A moment hierarchy for spins 1 on a 15-site fragment of the face-centred cubic lattice

All 15 sites have spin s = 1. H = Σ J Sᵢ·Sⱼ over 26 bonds:
J = 1 on 1–3, 1–4, 2–5, 2–6, 3–4, 3–7, 4–7, 4–8, 5–6, 5–8, 5–9, 6–9, 7–8, 7–10, 7–11, 8–9, 8–11, 8–12, 9–12, 9–13, 10–11, 10–14, 11–14, 12–13, 12–15, 13–15
It has 1.4×10⁷ states and 8 site symmetries. Enclose its ground-state energy E₀.

Bounds are rounded outwards (lower ones down, upper ones up). Gaps and percentages come from the printed bounds.

Luttinger–Tisza. As a matrix, J + diag(μ) ⪰ 0 for μ = 1.56 on {1,2,14,15}, 1.52 on {3,6,10,13}, 1.97 on {4,5,11,12}, 2.91 on {7,9} and 3.4 on {8}. Then H + ½Σ μSᵢ² is a sum of squares, and E₀ ≥ −½Σ μ s(s+1) = −½(4×1.56×2 + 4×1.52×2 + 4×1.97×2 + 2×2.91×2 + 3.4×2) ≥ −29.420. With s² instead, unentangled states have ⟨H⟩ ≥ −14.710.

Or split H into solvable pieces and their symmetry images, and add up the minima. S(A) sums the spins on the sites A:
  0.5 S₈·S(4,5,11,12) ≥ −0.5×1×(4 + 1) = −2.5
  0.5 S₇·S(3,4,10) ≥ −0.5×1×(3 + 1) = −2; likewise S₇·S(3,10,11), S₉·S(5,6,13) and S₉·S(6,12,13)
  0.5 S(1,3,4)² ≥ 0; likewise S(2,5,6)², S(10,11,14)² and S(12,13,15)²
  0.25 S(4,7,8)² ≥ 0; likewise S(5,8,9)², S(7,8,11)² and S(8,9,12)²
Pairs in several pieces get their full J: 2×0.5 = 1 on 3–7, 4–7, 4–8, 7–8 (and pairs equivalent by symmetry). Subtract the squares' s(s+1) terms, 9×2 = 18. So E₀ ≥ −2.5 − 4×2 − 18 = −28.5. Luttinger–Tisza's optimum would make 0.5 S₈·S(4,5,11,12) ≈ −3.46, below its minimum.

Singlets on 1–4, 2–6, 5–8, 7–11, 9–13, 10–14, 12–15 give E₀ ≤ −7×2 = −14.

Matrix-product states of spin 0 keeping 10, 30 and 100 multiplets (2 s) certify E₀ ≤ −20.621, −20.685 and −20.685. From below, minimize ⟨H⟩ over moments that obey ⟨O†O⟩ ≥ 0 for O in a growing span of operators, and two commutator conditions that any ground state meets. Quadratics are Sᵢ·Sⱼ, Sᵢ×Sⱼ and the symmetric traceless tensors SᵢᵃSⱼᵇ (also with i = j). Gaps are relative to the best trial energy, −20.685:
  the identity and the 15 spins, which is Luttinger–Tisza with the best μ (26 moments, <0.1 s): E₀ ≥ −29.317, gap 42%
  + quadratics on the 26 bonds (271 moments, <0.1 s): E₀ ≥ −21.969, gap 6.2%
  + quadratics on 55 pairs within distance 2 (623 moments, 0.3 s): E₀ ≥ −21.569, gap 4.3%
  + quadratics on all 105 pairs (957 moments, 1 s): E₀ ≥ −21.445, gap 3.7%
  + ⟨[H, Sᵢ·Sⱼ×Sₖ]⟩ = 0 (957 moments, 1 s): E₀ ≥ −21.411, gap 3.5%
  + ⟨[O†, [H, O]]⟩ ≥ 0 (957 moments, 5 s): E₀ ≥ −21.332, gap 3.1%
  + Sᵢ(Sⱼ·Sₖ) and Sᵢ·Sⱼ×Sₖ on connected sites (3512 moments, 22 s): E₀ ≥ −20.905, gap 1.1%
So −1.3937 ≤ E₀/15 ≤ −1.3790. Entanglement gains at least −14.71 + 20.685 = 5.975, and the enclosure's width, 0.22, is 3.7% of that.

The quadratics gain 7.872 in reaching −21.445. That bound falls to −22.092 (8% of the gain lost) without Sᵢ·Sⱼ, falls to −25.184 (47% of the gain lost) without Sᵢ×Sⱼ and falls to −21.459 (under 1% of the gain lost) without the tensors.

Uncertified mean ⟨Sᵢ·Sⱼ⟩ in the last relaxation (trial state in brackets), for 42 of the 105 pairs:
  distance 1: −1.325 (−1.334) on 4 pairs like 1–3, −1.204 (−1.262) on 4 pairs like 1–4, 0.311 (0.485) on 4 pairs like 3–4, −1.244 (−1.239) on 4 pairs like 3–7, −0.740 (−0.849) on 4 pairs like 4–7, −1.058 (−1.061) on 4 pairs like 4–8, 0.069 (0.175) on 2 pairs like 7–8
  distance 2: 0.873 (0.878) on 4 pairs like 1–7
  distance 3: −0.199 (−0.168) on 8 pairs like 1–5
  distance 4: 0.035 (−0.115) on 4 pairs like 1–2
The pieces' gap of 38% arises as the trial state's unrounded correlations give 0.5 S₈·S(4,5,11,12) ≈ −2.12 against −2.5, 0.5 S₇·S(3,4,10) ≈ −1.66 against −2, 0.5 S(1,3,4)² ≈ 0.89 against 0 and 0.25 S(4,7,8)² ≈ 0.63 against 0.

With ⟨H⟩ at most the trial energy, quadratics and commutators certify that in any ground state ⟨Sᵢ·Sⱼ⟩, averaged over the 4 pairs like 3–4, is in [−0.538, 0.867], which leaves its sign open. Likewise S(S+1) ≤ 4.8, so the total spin is at most 1.